Five protons and seven neutrons in the 0f7/2 shell with a schematic force: bounds on the lowest I = 7, T = 1 level

Five protons and seven neutrons occupy one j = 7/2 orbit, a finite basis of 16 states. In MeV,
H = −3 n₁ + n₂ + n₃ + 2 n₄ − 3 n₅ − n₆,
where n_J counts the pairs of angular momentum J = 0, …, 7 (isospin 1 for even J, 0 for odd). Bound E, the lowest of the four levels with total spin I = 7 and isospin T = 1.

Bounds are rounded outwards (lower ones down, upper ones up). Gaps and percentages come from the printed numbers.

⟨H⟩ depends only on the mean n_J ≥ 0, so minimizing it under any conditions that every state obeys bounds E from below. There are 12·11/2 = 66 pairs, so E ≥ 66·(−3) = −198. Written as a sum over pairs, T² fixes Y = n₀ + n₂ + n₄ + n₆ at T(T + 1)/2 + 3·12·10/8 = 46. Likewise I² fixes X = 2 n₁ + 6 n₂ + 12 n₃ + 20 n₄ + 30 n₅ + 42 n₆ + 56 n₇ at I(I + 1) + 12·10·j(j + 1) = 56 + 1890 = 1946. These sum rules give −105.39, at n₀ = 13/21, n₁ = 20 and n₆ = 953/21.

The square of the rank-k multipole operator (k = 2, …, 7) can't be negative. Recoupled into pairs, it is G_k = 12 + 2 Σ R_k(J) n_J ≥ 0, with R_k(J) = −8(−1)^J{7/2 7/2 J; 7/2 7/2 k} (a 6j symbol). The isovector one (k ≥ 1) is G′_k = 36 + 2 (Σ_(J even) − 3 Σ_(J odd)) R_k(J) n_J ≥ 0. The four holes form pairs too. In a channel of w = 2J + 1 (singlet) or 3(2J + 1) (triplet) states, reordering the operators counts h_J = n_J + w(1 − 2·12/16) ≥ 0 of them, so n₀ ≥ 3/2, n₁ ≥ 3/2, n₂ ≥ 15/2, n₃ ≥ 7/2, n₄ ≥ 27/2, n₅ ≥ 11/2, n₆ ≥ 39/2 and n₇ ≥ 15/2. The SO(5) quasi-spin Casimir gives n₀ = [(12 − v)(10 − v)/4 + t(t + 1) − 2]/8 at seniority v and reduced isospin t. State counting allows (v, t) = (2, 0) and (4, 1), with n₀ = 9/4 and 3/2, so n₀ ≤ 9/4.

Of these 22 inequalities the minimum violates 13. Each step imposes the violated one that raises the bound most. Only the closest runners-up are named, and bounds come from the unrounded minima.
1. G₃ = 12 − (462 n₀ + 286 n₁ + 22 n₂ − 186 n₃ − 202 n₄ + 6 n₅ + 238 n₆ − 98 n₇)/231 is −60.8 there. Imposing G₃ ≥ 0 gives E ≥ −45.86, at n₂ = 428/63, n₄ ≈ 15.52, n₅ = 20 and n₆ ≈ 23.69. In its place, n₄ ≥ 27/2 would give −65.50, n₇ ≥ 15/2 would give −73.24 and G′₄ (which was −37) would give −82.63.
2. Imposing n₇ ≥ 15/2 gives E ≥ −23.78, at n₂ ≈ 16.08, n₄ ≈ 9.19, n₅ = 25/2, n₆ ≈ 20.73 and n₇ = 15/2. In its place, G₂ (which was −29) would give −24.50, G′₄ (which was −34) would give −30.22 and G′₅ (which was −20) would give −31.86.
3. Imposing n₃ ≥ 7/2 gives E ≥ −14.98, at n₂ ≈ 14.91, n₃ = 7/2, n₄ = 634/77, n₅ = 9, n₆ ≈ 22.85 and n₇ = 15/2. In its place, G′₄ (which was −23) would give −15.69.
4. Imposing n₄ ≥ 27/2 gives E ≥ −11.25, at n₁ ≈ 3.62, n₂ ≈ 8.88, n₃ = 7/2, n₄ = 27/2, n₅ ≈ 5.38, n₆ ≈ 23.62 and n₇ = 15/2. In its place, n₀ ≥ 3/2 would give −12.86.
5. Imposing n₀ ≥ 3/2 gives E ≥ −10.77, at n₀ = 3/2, n₁ ≈ 2.03, n₂ ≈ 8.37, n₃ = 7/2, n₄ = 27/2, n₅ ≈ 6.97, n₆ ≈ 22.63 and n₇ = 15/2. In its place, G₆ (which was −1.6) would give −11.09.
Now all 22 hold. The linear program's multipliers give a certificate, in which no term after the first is negative in this sector. Using Σ n_J = 66,
H = −775/72 + (77/96) G₃ + (85/24) h₇ + (65/24) h₃ + (17/24) h₄ + (23/72) h₀ + (29/9) (Y − 46) − (5/144) (X − 1946) ≥ −775/72.
Leaving out one group at a time, the linear program falls to −14.27 without the hole pairs and to −12.50 without the odd-rank G_k, and can spare seniority, the G′_k or the even-rank G_k.

Trial states in this sector bound E from above. One of greatest G₂, with n_J ≈ 2.03, 1.73, 8.36, 3.72, 14.46, 5.57, 21.16, 8.98, gives E ≤ −2.07. The best I = 7, T = 1 vector in 11 determinants (20 ms), with n_J ≈ 1.51, 2.05, 7.53, 4.09, 14.46, 6.25, 22.49, 7.61, gives E ≤ −6.82. The best vector's excess of 3.95 MeV over −10.77 comes from the certificate's terms (multiplier times value in the unrounded state), led by (65/24)·0.594 for h₃ (41%), (77/96)·1.56 for G₃ (32%), (17/24)·0.964 for h₄ (17%) and (85/24)·0.109 for h₇ (10%).

For O of the form a†a†a† (T1) or a†a†a (T2), the three-body terms of O†O + OO† ≥ 0 cancel, which leaves 37 matrix conditions on the n_J, of size ≤ 8. Step 5 violates four, above all T2 at rank 1/2 and isospin 1/2. That one implies −96 n₀ − 111 n₁ − 7 n₂ + 159 n₃ + 104 n₄ − 34 n₅ − 75 n₆ + 35 n₇ ≥ 0, where step 5 has −139, and this cut alone gives −9.06. With all 37, a minimum (uncertified) has n_J ≈ 1.69, 1.50, 8.05, 3.66, 14.20, 7.34, 22.06, 7.50.
conditions | E ≥ | gap | time
sum rules | −105.39 | 2594% | <1 ms
linear program | −10.77 | 104% | 2 ms
+ T1 | −10.77 | 104% | 20 ms
+ T2 | −8.47 | 43% | 40 ms
Gaps to the upper bound are shares of the 3.80 MeV of binding below −3.02, the mean energy of all T = 1 states. So −8.47 ≤ E ≤ −6.82 MeV, with the lower bound from the T2 row, whose own certificate isn't printed.

Nearby spins have these numbers of levels, two lower bounds and upper bound.
I | levels | linear program | + T1, T2 | E ≤
3 | 5 | −9.24 | −7.22 | −5.63
4 | 4 | −9.52 | −7.52 | −4.58
5 | 5 | −9.87 | −7.79 | −6.57
6 | 4 | −10.28 | −8.12 | −6.84
7 | 4 | −10.77 | −8.47 | −6.82
8 | 2 | −11.32 | −8.47 | −4.45
9 | 2 | −11.84 | −8.16 | −6.86
10 | 1 | −11.40 | −7.67 | −5.03
The lowest T = 1 level lies at or below −6.86. Run on all 11 possible spins, listed or not, the linear program excludes none. Adding T1 and T2 leaves I ≤ 10, the least bound among the rest being −6.29 at I = 11.